Casimir inequalities for a spin-(½, 1) Heisenberg strip with two sites, one square and four pentagons per cell

Each cell n ∈ ℤ has spins aₙ and bₙ of lengths ½ and 1 (ħ = 1), and

H = Σₙ [3 (aₙ·aₙ₊₁ + bₙ·bₙ₊₂) + 4 (aₙ·bₙ₊₁ + bₙ·aₙ₊₂)].

Bound the ground-state energy per cell, e, in exact rationals by adding angular momenta.

Bounds and percentage ranges are rounded outwards (lower ends down, upper ends up), but a fraction's decimal after ≈ is rounded to the nearest. The gap and percentages come from the printed bounds.

Averaged over n, let x = ⟨aₙ·aₙ₊₁⟩, y = ⟨aₙ·bₙ₊₁ + bₙ·aₙ₊₂⟩/2 and z = ⟨bₙ·bₙ₊₂⟩, so that e = 3x + 8y + 3z. A block here is two groups of spins, with one coupling inside each and one between them. The pairs in a group of total length A add up to [A(A + 1) − Σs(s + 1)]/2, and groups of lengths A ≥ B have a scalar product in [−B(A + 1), AB]. A block's lowest level, averaged over its images under the lattice's symmetries, is a linear inequality on the means, and a linear program combines these.

Single bonds give x ≥ −3/4, y ≥ −1 and z ≥ −2, so e ≥ −9/4 − 8 − 6 = −65/4 = −16.25.

Blocks of three spins:
- a₁·(a₂ + b₂) ≥ −½×(3/2 + 1), so x + y ≥ −5/4 (the last optimum had −7/4).
- a₃·(b₁ + b₄) ≥ −½×(2 + 1), so y ≥ −3/4 (was −1).
- b₃·(b₁ + b₅) ≥ −1×(2 + 1), so z ≥ −3/2 (was −2).
Then e = 3(x + y) + 5y + 3z ≥ −15/4 − 15/4 − 9/2 = −12. An optimal point is x = −1/2, y = −3/4, z = −3/2.

Blocks of four spins:
- a₃·(b₁ + a₂ + b₄) ≥ −½×(5/2 + 1), so x + 2y ≥ −7/4 (was −2).
- b₃·(b₁ + a₂ + b₅) ≥ −1×(5/2 + 1), so y + 2z ≥ −7/2 (was −15/4).
Then e = 3(x + 2y) + (1/2)y + (3/2)(y + 2z) ≥ −21/4 − 3/8 − 21/4 = −87/8 = −10.875. An optimal point is x = −1/4, y = −3/4, z = −11/8.

Blocks of five spins:
- a₃·(b₁ + a₂ + a₄ + b₄) ≥ −½×(3 + 1), so x + y ≥ −1.
- b₃·(b₁ + a₂ + a₅ + b₅) ≥ −1×(3 + 1), so y + z ≥ −2 (was −17/8).
Then e = (x + y) + 2(x + 2y) + 3(y + z) ≥ −1 − 7/2 − 6 = −21/2 = −10.5. An optimal point is x = −1/4, y = −3/4, z = −5/4. Such blocks of six gain nothing in x, y and z alone.

Bring in the uncoupled p = ⟨aₙ·bₙ + bₙ·aₙ₊₁⟩/2, q = ⟨aₙ·bₙ₊₂ + bₙ·aₙ₊₃⟩/2 and r = ⟨bₙ·bₙ₊₃⟩, which must cancel in the end:
- With b₁ + a₃ + b₃ of length ½, 3/2 or 5/2, 3 a₂·(b₁ + a₃ + b₃) + b₁·a₃ + b₁·b₃ + a₃·b₃ is at least −9/4 − 2 = −17/4, −15/4 − 1/2 = −17/4 or −21/4 + 2 = −13/4, so 3x + 4y + z + 4p ≥ −17/4.
- With b₁ + a₂ + b₄ of length ½, 3/2 or 5/2, 5 a₃·(b₁ + a₂ + b₄) + b₁·a₂ + b₁·b₄ + a₂·b₄ is at least −15/4 − 2 = −23/4, −25/4 − 1/2 = −27/4 or −35/4 + 2 = −27/4, so 5x + 10y + p + q + r ≥ −27/4.
- With a₁ + a₂ of length 0 or 1, −b₁·(a₁ + a₂) + a₁·a₂ is at least 0 − 3/4 = −3/4 or −1 + 1/4 = −3/4, so x − 2p ≥ −3/4.
- With b₁ + b₃ of length 0, 1 or 2, −2 a₁·(b₁ + b₃) + b₁·b₃ is at least 0 − 2 = −2, −1 − 1 = −2 or −2 + 1 = −1, so z − 2p − 2q ≥ −2.
- b₁·b₄ ≤ 1×1, so r ≤ 1.
Then e = (7/65)(3x + 4y + z + 4p) + (32/65)(5x + 10y + p + q + r) + (14/65)(x − 2p) + (172/65)(y + z) + (16/65)(z − 2p − 2q) − (32/65)r ≥ −119/260 − 216/65 − 21/130 − 344/65 − 32/65 − 32/65 = −2657/260 ≈ −10.2192. An optimal point is x = −99/260, y = −8/13, z = −18/13, p = 12/65, q = 8/65, r = 1.

Bring in the uncoupled t = ⟨aₙ·aₙ₊₂⟩, which must cancel in the end:
- With b₁ + a₂ + a₃ + b₃ of length 0, 1, 2 or 3, −2 a₁·(b₁ + a₂ + a₃ + b₃) + b₁·a₂ + b₁·a₃ + b₁·b₃ + a₂·a₃ + a₂·b₃ + a₃·b₃ is at least 0 − 11/4 = −11/4, −1 − 7/4 = −11/4, −2 + 1/4 = −7/4 or −3 + 13/4 = 1/4, so −x + 2y + z − 2q − 2t ≥ −11/4.
- With b₁ + a₂ + a₄ + b₄ of length 0, 1, 2 or 3, 6 a₃·(b₁ + a₂ + a₄ + b₄) + b₁·a₂ + b₁·a₄ + b₁·b₄ + a₂·a₄ + a₂·b₄ + a₄·b₄ is at least 0 − 11/4 = −11/4, −6 − 7/4 = −31/4, −9 + 1/4 = −35/4 or −12 + 13/4 = −35/4, so 12x + 12y + 2p + 2q + r + t ≥ −35/4.
- With a₂ + b₄ of length ½ or 3/2, −3 b₁·(a₂ + b₄) + 2 a₂·b₄ is at least −3/2 − 2 = −7/2 or −9/2 + 1 = −7/2, so −3p + 2q − 3r ≥ −7/2.
Then e = (3/23)(−x + 2y + z − 2q − 2t) + (6/23)(12x + 12y + 2p + 2q + r + t) + (221/115)y + (309/115)(y + z) + (21/115)(z − 2p − 2q) + (6/115)(−3p + 2q − 3r) − (12/115)r ≥ −33/92 − 105/46 − 663/460 − 618/115 − 42/115 − 21/115 − 12/115 = −465/46 ≈ −10.1087. An optimal point is x = −11/92, y = −3/4, z = −5/4, p = 1/4, q = 1/8, r = 1, t = −3/46.

All two-group blocks of up to six among nine consecutive spins (ordered a₁, b₁, a₂, …), with 12 unknowns, give e ≥ −9.5200 from 11 inequalities, a separate certificate that is not printed. The uncoupled p, q, r and t were picked with hindsight, by trying subsets of the means in this program's certificate.

From above, take products of blocks in which two groups at full length are coupled to their least total spin. The projection theorem gives the moments, and a bond between blocks has their product. Periods of 1, 2, 3 and 4 cells were searched.
- Single spins, repeated every three cells: point a₁, b₁, b₃ up and a₂, b₂, a₃ down. Then x = (−2×1/4 + 1/4)/3 = −1/12, y = −1/2 and z = (1 − 2×1)/3 = −1/3, so e ≤ −21/4 = −5.25.
- Pairs, repeated every four cells: couple b₂ with a₄ to total spin ½, pointing down, so that ⟨b₂·a₄⟩ = −1, ⟨bᶻ₂⟩ = −2/3 and ⟨aᶻ₄⟩ = 1/6; likewise b₄ with a₆, pointing up; point a₁, b₁ up and a₃, b₃ down. Then x = (−2×1/12 + 2×1/12)/4 = 0, y = (−2×1/3 + 2×1/6 − 2×1/2 − 2×1)/8 = −5/12 and z = (−2×1 − 2×4/9)/4 = −13/18, so e ≤ −11/2 = −5.5.
- Up to four spins, repeated every four cells: couple a₁ + a₄ + b₄ (spin 2) with b₂ to total spin 1, pointing up, so that, for example, ⟨a₁·b₂⟩ = −3/4, ⟨b₂·b₄⟩ = −3/2, ⟨aᶻ₁⟩ = 3/8, ⟨bᶻ₄⟩ = 3/4 and ⟨bᶻ₂⟩ = −1/2; couple b₁ + a₂ (spin 3/2) with a₃ + b₃ (spin 3/2) to a singlet, so that, for example, ⟨b₁·b₃⟩ = −5/3, ⟨a₂·a₃⟩ = −5/12 and ⟨b₁·a₃⟩ = −5/6. Then x = (2×0 − 5/12 + 9/64)/4 = −53/768, y = (−2×3/4 − 2×5/6 + 4×0)/8 = −19/48 and z = (−5/3 − 3/2 + 0 − 3/8)/4 = −85/96, so e ≤ −4631/768 ≈ −6.0299.

Numerically, locally translation-invariant density matrices on 9 spins certify e ≥ −9.275 (2 s for the best cluster tried), and a matrix-product state of bond dimension 32 certifies e ≤ −8.329 (1 s). The gap between the rational bounds −9.5200 (from all two-group blocks) and −4631/768 is 3.49, about 42% of |e| ≈ 8.329. By the numerical bounds, the rational lower bound's own error is 7 to 35% of that gap.

The matrix-product state has x = −0.100, y = −0.624, z = −1.012, p = 0.273, q = −0.030, r = 0.566 and t = −0.170 (uncertified). Its excess over −465/46, which includes its own error, is the sum of each inequality's slack times its multiplier:

inequality | slack | multiplier | product
−x + 2y + z − 2q − 2t ≥ −11/4 | 0.990 | 3/23 | 0.129
12x + 12y + 2p + 2q + r + t ≥ −35/4 | 0.944 | 6/23 | 0.246
y ≥ −3/4 | 0.126 | 221/115 | 0.242
y + z ≥ −2 | 0.364 | 309/115 | 0.978
z − 2p − 2q ≥ −2 | 0.502 | 21/115 | 0.092
−3p + 2q − 3r ≥ −7/2 | 0.923 | 6/115 | 0.048
r ≤ 1 | 0.434 | 12/115 | 0.045

These products, from the rounded means, add up to 1.780.

With coupling J on the x and z bonds, e = Jx + 8y + Jz. Keep to coupled pairs. Other blocks then matter too:
- a₂·(a₁ + a₃) ≥ −½×(1 + 1), so x ≥ −1/2.

J | optimal x, y, z | e ≥
0 to 4 | −1/4, −3/4, −5/4 | −6 − (3/2)J
4 to 16 | −1/2, −1/2, −3/2 | −4 − 2J